Charge transfer with five strictly correlated electrons on 9 sites of a simple cubic lattice

A finite lattice model has five electrons, at most two per site. The sites are A (0,1,0), B (0,0,1), C (3,1,0), D (3,1,1), E (3,2,1), F (3,0,2), G (3,1,2), H (4,1,2), J (3,2,2). The Coulomb pair energy 120/r is rounded to w = 120, 85, 69, 60, 54, 40, 38, 36, 33, 32, 28, 27 at squared distances r² = 1, 2, 3, 4, 5, 9, 10, 11, 13, 14, 18, 20. A pair on one site has w = 360. For 0 ≤ x ≤ 1 the mean occupations are ρ = A 1 − x, B 0.4, C 1.6 − x, D 0.6, E 0.1 + x, F 0.3, G 0.4, H x, J 0.6. A plan is a mixture of configurations (lists of occupied sites) with these means, and V(x) is the least mean repulsion of any plan.

The pair energies are
    A   B   C   D   E   F   G   H   J
A 360  85  40  38  36  32  33  27  32
B     360  36  38  33  38  36  28  32
C         360 120  85  54  60  54  54
D             360 120  85 120  85  85
E                 360  54  85  69 120
F                     360 120  85  60
G                         360 120 120
H                             360  85
J                                 360

Lower bounds. For a potential u on the sites, let c be the least of repulsion minus summed u over the 882 configurations. Averaging over a plan gives V(x) ≥ c + Σ u_i ρ_i(x), a line of slope u_E + u_H − u_A − u_C. Each u below is optimal at the stated x, and a configuration that attains c is in brackets.
1. At x = 0, u = (8, 0, 383, 203, 98, 40, 113, 58, 67) has c = 786 − 887 = −101 (ABCCG) and Σuρ = 849.8 − 235x, so V ≥ 748.8 − 235x.
2. At x = 1, u = (0, 1, 183, 311, 467, 154, 259, 194, 220) has c = 733 − 1231 = −498 (ADEGH) and Σuρ = 808.3 + 478x, so V ≥ 310.3 + 478x.
3. Lines 1 and 2 cross at x ≈ 0.62, where u = (3, 0, 178, 273, 252, 114, 211, 146, 201) has c = 620 − 801 = −181 (ACDHJ) and Σuρ = 716 + 217x, so V ≥ 535 + 217x.
4. Lines 1 and 3 cross at x ≈ 0.47, where u = (3, 0, 416, 273, 240, 126, 211, 146, 189) has c = 600 − 1007 = −407 (ACDFJ) and Σuρ = 1092 − 33x, so V ≥ 685 − 33x.
5. Lines 2 and 3 cross at x ≈ 0.86, where u = (2, 0, 182, 307, 260, 150, 252, 190, 216) has c = 631 − 909 = −278 (ADEFH) and Σuρ = 778.8 + 266x, so V ≥ 500.8 + 266x.
6. Lines 1 and 4 cross at x ≈ 0.32, where u = (3, 0, 350, 207, 174, 60, 145, 80, 123) has c = 529 − 672 = −143 (ABCEG) and Σuρ = 854.4 − 99x, so V ≥ 711.4 − 99x.
7. Lines 3 and 5 cross at x ≈ 0.70, where u = (3, 0, 178, 276, 255, 114, 214, 149, 204) has c = 620 − 810 = −190 (ACDHJ) and Σuρ = 721.1 + 223x, so V ≥ 531.1 + 223x.
8. Lines 2 and 5 cross at x ≈ 0.90, where u = (0, 1, 183, 311, 264, 154, 259, 194, 220) has c = 733 − 1028 = −295 (ADEGH) and Σuρ = 788 + 275x, so V ≥ 493 + 275x.
9. Lines 1 and 6 cross at x ≈ 0.28, where u = (8, 0, 355, 175, 100, 40, 113, 60, 69) has c = 551 − 598 = −47 (ABCDH) and Σuρ = 789.6 − 203x, so V ≥ 742.6 − 203x.
10. Lines 5 and 7 cross at x ≈ 0.70, where u = (3, 0, 183, 307, 260, 150, 252, 190, 216) has c = 620 − 899 = −279 (ACDHJ) and Σuρ = 781.4 + 264x, so V ≥ 502.4 + 264x.
11. Lines 1 and 9 cross at x ≈ 0.19, where u = (8, 0, 383, 203, 100, 40, 113, 60, 69) has c = 551 − 654 = −103 (ABCDH) and Σuρ = 851.2 − 231x, so V ≥ 748.2 − 231x.

Upper bounds. At both ends, and wherever the highest line changes, a plan attains it:
x = 0: 0.3 ABCDG + 0.3 ACCFJ + 0.2 ACCDJ + 0.1 ABCDJ + 0.1 ACCEG costs 0.3·606 + 0.3·780 + 0.2·943 + 0.1·560 + 0.1·884 = 748.8.
Lines 1 and 11, x = 0.6/4 = 0.15: 0.3 ACDFJ + 0.15 ABCDH + 0.15 ACCGJ + 0.15 BCCEG + 0.1 ABCDJ + 0.1 ACCEG + 0.05 ACCDJ costs 0.3·600 + 0.15·551 + 0.15·853 + 0.15·876 + 0.1·560 + 0.1·884 + 0.05·943 = 713.55.
Lines 11 and 9, x = 5.6/28 = 0.2: 0.3 ACDFJ + 0.2 BCCEG + 0.1 ABCDH + 0.1 ABCDJ + 0.1 ACCEG + 0.1 ACCGJ + 0.1 ACDHJ costs 0.3·600 + 0.2·876 + 0.1·551 + 0.1·560 + 0.1·884 + 0.1·853 + 0.1·620 = 702.
Lines 9 and 6, x = 31.2/104 = 0.3: 0.3 ACDFJ + 0.3 ACDHJ + 0.3 BCCEG + 0.1 ABCEG costs 0.3·600 + 0.3·620 + 0.3·876 + 0.1·529 = 681.7.
Lines 6 and 4, x = 26.4/66 = 0.4: 0.2 ACDFJ + 0.2 ACDHJ + 0.2 BCCEG + 0.1 ACEFJ + 0.1 ACEGH + 0.1 BCDEG + 0.1 BCDHJ costs 0.2·600 + 0.2·620 + 0.2·876 + 0.1·567 + 0.1·609 + 0.1·733 + 0.1·617 = 671.8.
Lines 4 and 3, x = 150/250 = 0.6: 0.3 ACEGH + 0.3 BCDHJ + 0.2 CDEFJ + 0.1 ACEFJ + 0.1 BCDEG costs 0.3·609 + 0.3·617 + 0.2·837 + 0.1·567 + 0.1·733 = 665.2.
Lines 3 and 7, x = 3.9/6 = 0.65: 0.3 ACEGH + 0.25 BCDHJ + 0.25 CDEFJ + 0.1 BCEGH + 0.05 ADEFJ + 0.05 BCDEJ costs 0.3·609 + 0.25·617 + 0.25·837 + 0.1·606 + 0.05·662 + 0.05·723 = 676.05.
Lines 7 and 10, x = 28.7/41 = 0.7: 0.3 CDEFJ + 0.2 ACEGH + 0.2 BCDHJ + 0.2 BCEGH + 0.1 ADEHJ costs 0.3·837 + 0.2·609 + 0.2·617 + 0.2·606 + 0.1·697 = 687.2.
Lines 10 and 5, x = 1.6/2 = 0.8: 0.3 BCEGH + 0.2 CDEFJ + 0.1 ADEGH + 0.1 ADEHJ + 0.1 BCDHJ + 0.1 CDEHJ + 0.1 CEFHJ costs 0.3·606 + 0.2·837 + 0.1·733 + 0.1·697 + 0.1·617 + 0.1·877 + 0.1·720 = 713.6.
Lines 5 and 8, x = 7.8/9 = 13/15: 4/15 BCEGH + 1/6 CDEHJ + 2/15 ADEGH + 2/15 BDEHJ + 2/15 CDEFJ + 2/15 CEFHJ + 1/30 CDFHJ costs (4/15)·606 + (1/6)·877 + (2/15)·733 + (2/15)·695 + (2/15)·837 + (2/15)·720 + (1/30)·767 = 2194/3.
Lines 8 and 2, x = 182.7/203 = 0.9: 0.2 BCEGH + 0.2 CDEHJ + 0.2 CEFHJ + 0.1 ADEGH + 0.1 BDEGH + 0.1 BDEHJ + 0.1 CDEFJ costs 0.2·606 + 0.2·877 + 0.2·720 + 0.1·733 + 0.1·734 + 0.1·695 + 0.1·837 = 740.5.
x = 1: 0.3 BDEGH + 0.3 CEFHJ + 0.2 CDEHJ + 0.1 BDEHJ + 0.1 CEEGH costs 0.3·734 + 0.3·720 + 0.2·877 + 0.1·695 + 0.1·1072 = 788.3.
Mixing neighbouring plans attains it in between, so V is exact throughout. Its greatest sag below its end-to-end chord is 107.3, and relative to that the largest gap was 60% with 2 lines, 30% with 3, 7.4% with 4, 5.2% with 5, 2.4% with 6 to 8, 0.18% with 9 and 0.16% with 10.

At a kink two potentials are optimal, so their difference stops a combination of counts n from fluctuating:
x | slope | in every optimal plan
0.15 | −235 → −231 | n(EHJ) = 1
0.2 | −231 → −203 | n(CD) = 2
0.3 | −203 → −99 | 79n(E) + 59n(J) + 37n(DG) + 25n(FH) + 5n(B) = 121, and also n(AC) = 2
0.4 | −99 → −33 | n(AB) = 1
0.6 | −33 → 217 | 6n(EJ) − 6n(F) − 119n(C) = −113, and also n(C) = 1
0.65 | 217 → 223 | n(ABCF) = 2
0.7 | 223 → 264 | 41n(H) + 38n(G) + 36n(F) + 31n(D) + 12n(J) + 5n(CE) = 89, and also n(FH) = 1
0.8 | 264 → 266 | n(AC) = 1
13/15 | 266 → 275 | n(G) − n(BC) − 2n(A) = −1
0.9 | 275 → 478 | n(E) = 1
For any bias b between −33 and 217, V(x) − bx is least at x = 0.6.